CN¹²⁺ at a bond length of 0.15: a moment bootstrap for the energy, and which identities to add

An electron moves around two fixed nuclei on the z axis: A, of charge 7, at z = −0.075, and B, of charge 6, at z = 0.075. Its distances are a from A and b from B. E is the ground-state energy. In atomic units, without the constant Coulomb energy between A and B,
  H = −∇²/2 + V, with V = −7/a − 6/b.
A large variational calculation gives E ≈ −61.9902 (computed), and the continuum starts at 0. The task is to prove a lower bound without a basis set.

Use the prolate spheroidal coordinates λ = 20(a + b)/3 and μ = 20(a − b)/3, and let p = λ² − μ², so that λ ≥ 1, −1 ≤ μ ≤ 1 and V = 40μ/(3p) − 520λ/(3p). The lowest state is unique and has no nodes, so it is a function of λ and μ. With Δ = ∇²,
  |∇λ|² = 1600(λ² − 1)/(9p), |∇μ|² = 1600(1 − μ²)/(9p), ∇λ·∇μ = 0, Δλ = 3200λ/(9p), Δμ = −3200μ/(9p).

Let ψ be the lowest state, ⟨X⟩ the mean of X with weight |ψ|², and g = ∇ ln ψ. For any function f, ⟨f(H − E)⟩ = 0, which after integrating by parts reads
  ⟨f|g|²/2 + f(V − E) − Δf/4⟩ = 0.
For any vector field Y, integrating by parts gives
  ⟨Y·g + div Y/2⟩ = 0,
where div(h∇v) = ∇h·∇v + hΔv. Here Y and ∇f must stay bounded near the charges, have no jumps, and grow at most like a power, so that no boundary term is left. The bootstrap keeps a few of these identities, forgets that they come from a wave function, and allows any probability distribution of the configuration and of g that satisfies them. The bound is the lowest energy of any allowed distribution. An identity that this distribution already satisfies can't improve it alone. One that it violates may not either, if other distributions tie with it. To prove a bound, add the identities with multipliers, so that f and Y become sums. Completing the square in g gives
  ⟨f(V − E) − Δf/4 + div Y/2 − |Y|²/(2f)⟩ ≤ 0, provided that f ≥ 0.
So if the function in these brackets is nowhere negative with E₀ in place of E, then (E − E₀)⟨f⟩ ≥ 0, and E ≥ E₀. “Proved” means that this was verified rigorously for all configurations by Bernstein subdivision. Proved bounds are rounded down, and the gaps and their percentages come from the bounds and E as printed. Limits are for ε → 0⁺, and a vanishing probability can still add to a mean that is large there. The distributions are rounded, so they meet even the kept identities only to within about 3% of their terms.

Each round scans a list of 17 simple identities for single additions, taking each f with its matching Y. It also looks for groups, by adding all the identities up to some degree and, if they gain, dropping the least useful in turn. It sets aside additions that gain too little, are numerically doubtful, or would bring more than 6 new identities or 17 in all. Of the rest it keeps the one with the largest estimate of ln(old gap/new gap)/(n + 1), even if another has a better bound. Here n is the number of identities added, and the gap is to the computed E. Any other additions shown are picked afterwards, and only if their bounds are worse and don't nearly tie. The tests on the distributions also come afterwards, and play no part in the choice.

Start with (1) and (2):
  (1) f = 1: ⟨|g|²⟩/2 + 40⟨μ/p⟩/3 − 520⟨λ/p⟩/3 − E = 0.
  (2) Y = ∇λ: ⟨∇λ·g⟩ + 1600⟨λ/p⟩/9 = 0.
With f = 1 and Y = 1.05∇λ, E ≥ −98 is proved, which leaves a gap of 36 to the computed E.
The allowed distribution with the lowest energy is about this one (computed), which no wave function has:
  probability 1 at λ = 1/ε + 1, μ = 0 (far away, in the midplane), with g = −1.05∇λ
  probability 2.1ε at λ = 1, μ = ε − 1 (at A), with g = −1.05∇λ

Round 1. Some of the candidate identities, tested on this distribution with E = −98:
  (3) Y = ∇μ: ⟨∇μ·g⟩ − 1600⟨μ/p⟩/9 = 0.
    Here the left side is 0 + 187 ≈ 187.
  (4) f = λ: ⟨λ|g|²⟩/2 − 800⟨λ/p⟩/9 − 520⟨λ²/p⟩/3 + 40⟨λμ/p⟩/3 − E⟨λ⟩ = 0.
    Here the left side tends to +∞.
  (5) Y = λ∇λ: ⟨λ∇λ·g⟩ + 800⟨λ²/p⟩/3 − 800⟨1/p⟩/9 = 0.
    Here the left side tends to −∞.
  (6) Y = μ∇λ: ⟨μ∇λ·g⟩ + 1600⟨λμ/p⟩/9 = 0.
    Here the left side is 0 − 187 ≈ −187.
  (7) f = μ: ⟨μ|g|²⟩/2 + 800⟨μ/p⟩/9 − 520⟨λμ/p⟩/3 + 40⟨μ²/p⟩/3 − E⟨μ⟩ = 0.
    Here the left side is 0 − 93 + 182 + 14 + 0 ≈ 103.
  (8) Y = μ∇μ: ⟨μ∇μ·g⟩ + 800⟨1/p⟩/9 − 800⟨μ²/p⟩/3 = 0.
    Here the left side is 0 + 93 − 280 ≈ −187.
Adding identities to those kept so far would give (computed):
  (3): E ≥ −84
  (4) and (5): E ≥ −94
  (6): no gain (meaning under about 1% of what is left to gain)
  (6) and (7): E ≥ −86
  (8): E ≥ −66
Keep (8). With f = 1 and Y = 0.8∇λ − 0.3μ∇μ, E ≥ −66.5 is proved, which leaves a gap of 4.5.
The allowed distribution with the lowest energy is about this one (computed), which no wave function has:
  probability 1 at λ = 1.79, μ = −0.62 (0.088 from A), with g = −0.8∇λ − 0.19∇μ

Round 2. Some of the candidate identities, tested on this distribution with E = −66.5:
  (7) as above.
    Here the left side is −28.0 − 19.5 + 68.2 + 1.8 − 41.2 ≈ −18.7.
  (6) as above.
    Here the left side is 68.9 − 70.0 ≈ −1.1.
  (9) Y = λ∇μ: ⟨λ∇μ·g⟩ − 1600⟨λμ/p⟩/9 = 0.
    Here the left side is −13.2 + 70.0 ≈ 56.8.
  (3) as above.
    Here the left side is −7.4 + 39.1 ≈ 31.7.
  (4) as above.
    Here the left side is 81 − 56 − 197 − 5 + 119 ≈ −58.
  (5) as above.
    Here the left side is −199 + 303 − 32 ≈ 72.
Adding identities to those kept so far would give (computed):
  (6) and (7): E ≥ −64.2
  (9): E ≥ −64.0
  (3): E ≥ −63.8
  (4) and (5): E ≥ −66.2
Keep (3). With f = 1 and Y = 0.78∇λ + (0.09 − 0.246μ)∇μ, E ≥ −63.82 is proved, which leaves a gap of 1.8.
The allowed distribution with the lowest energy is about this one (computed), which no wave function has:
  probability 0.75 at λ = 1.83, μ = −0.49 (0.10 from A), with g = −0.78∇λ − 0.21∇μ
  probability 0.25 at λ = 1.83, μ = 0.85 (0.074 from B), with g = −0.78∇λ + 0.12∇μ

Round 3. Some of the candidate identities, tested on this distribution with E = −63.82:
  (10) Y = μ²∇λ: ⟨μ²∇λ·g⟩ + 1600⟨λμ²/p⟩/9 = 0.
    Here the left side is −41.3 + 41.2 ≈ −0.1.
  (7) as above.
    Here the left side is −5.1 − 3.3 + 11.8 + 1.7 − 9.9 ≈ −4.8.
  (6) as above.
    Here the left side is 12.2 − 12.1 ≈ 0.1.
  (11) f = λ²: ⟨λ²|g|²⟩/2 + 800⟨1/p⟩/9 − 800⟨λ²/p⟩/3 − 520⟨λ³/p⟩/3 + 40⟨λ²μ/p⟩/3 − E⟨λ²⟩ = 0.
    Here the left side is 146 + 30 − 300 − 357 − 2 + 214 ≈ −269.
  (5) as above.
    Here the left side is −201 + 300 − 30 ≈ 69.
Adding identities to those kept so far would give (computed):
  (10): no gain
  (6) and (7): E ≥ −63.69
  (6): no gain
  (5) and (11): E ≥ −62.52
Keep (5) and (11). Leaving one of them out would give, for example (computed):
  (11) alone: no gain
With f = 1 + 0.006λ² and Y = (0.7253 + 0.043λ)∇λ + (0.09 − 0.244μ)∇μ, E ≥ −62.54 is proved, which leaves a gap of 0.55.
The allowed distribution with the lowest energy is about this one (computed), which no wave function has:
  probability 0.54 at λ = 1.49, μ = −0.47 (0.077 from A), with g = −0.779∇λ − 0.2∇μ
  probability 0.35 at λ = 3.63, μ = 1 (on the axis, 0.20 from B), with g = −0.817∇λ + 0.14∇μ
  probability 0.11 at λ = 1.53, μ = 0.84 (0.052 from B), with g = −0.78∇λ + 0.11∇μ

Round 4. Some of the candidate identities, tested on this distribution with E = −62.54:
  (7) as above.
    Here the left side is 16.2 − 3.7 − 0.3 + 1.8 + 11.8 ≈ 25.8.
  (6) as above.
    Here the left side is −39.9 + 0.3 ≈ −39.6.
  (10) as above.
    Here the left side is −69.7 + 47.3 ≈ −22.4.
  (12) f = μ²: ⟨μ²|g|²⟩/2 − 800⟨1/p⟩/9 + 800⟨μ²/p⟩/3 − 520⟨λμ²/p⟩/3 + 40⟨μ³/p⟩/3 − E⟨μ²⟩ = 0.
    Here the left side is 28.3 − 32.5 + 36.2 − 46.1 + 0.5 + 34.2 ≈ 20.6.
  (4) as above.
    Here the left side is 110 − 54 − 197 + 0.02 + 140 ≈ −1.0.
Adding identities to those kept so far would give (computed):
  (6), (7), (10) and (12): E ≥ −62.23
  (6): E ≥ −62.50
  (4): E ≥ −62.49
Keep (6), (7), (10) and (12). Leaving one of them out would give, for example (computed):
  (6), (7) and (10) alone: E ≥ −62.38
  (6), (7) and (12) alone: E ≥ −62.37
With f = 1 − 0.0274μ + 0.006λ² + 0.05μ² and Y = (0.7219 + 0.044λ − 0.021μ + 0.036μ²)∇λ + (0.0728 − 0.1951μ)∇μ, E ≥ −62.24 is proved, which leaves a gap of 0.25.
One more round was tried, but did not end in a better proved bound.

With 10 identities, the gap is 0.69% of the first one, and 0.40% of the binding energy.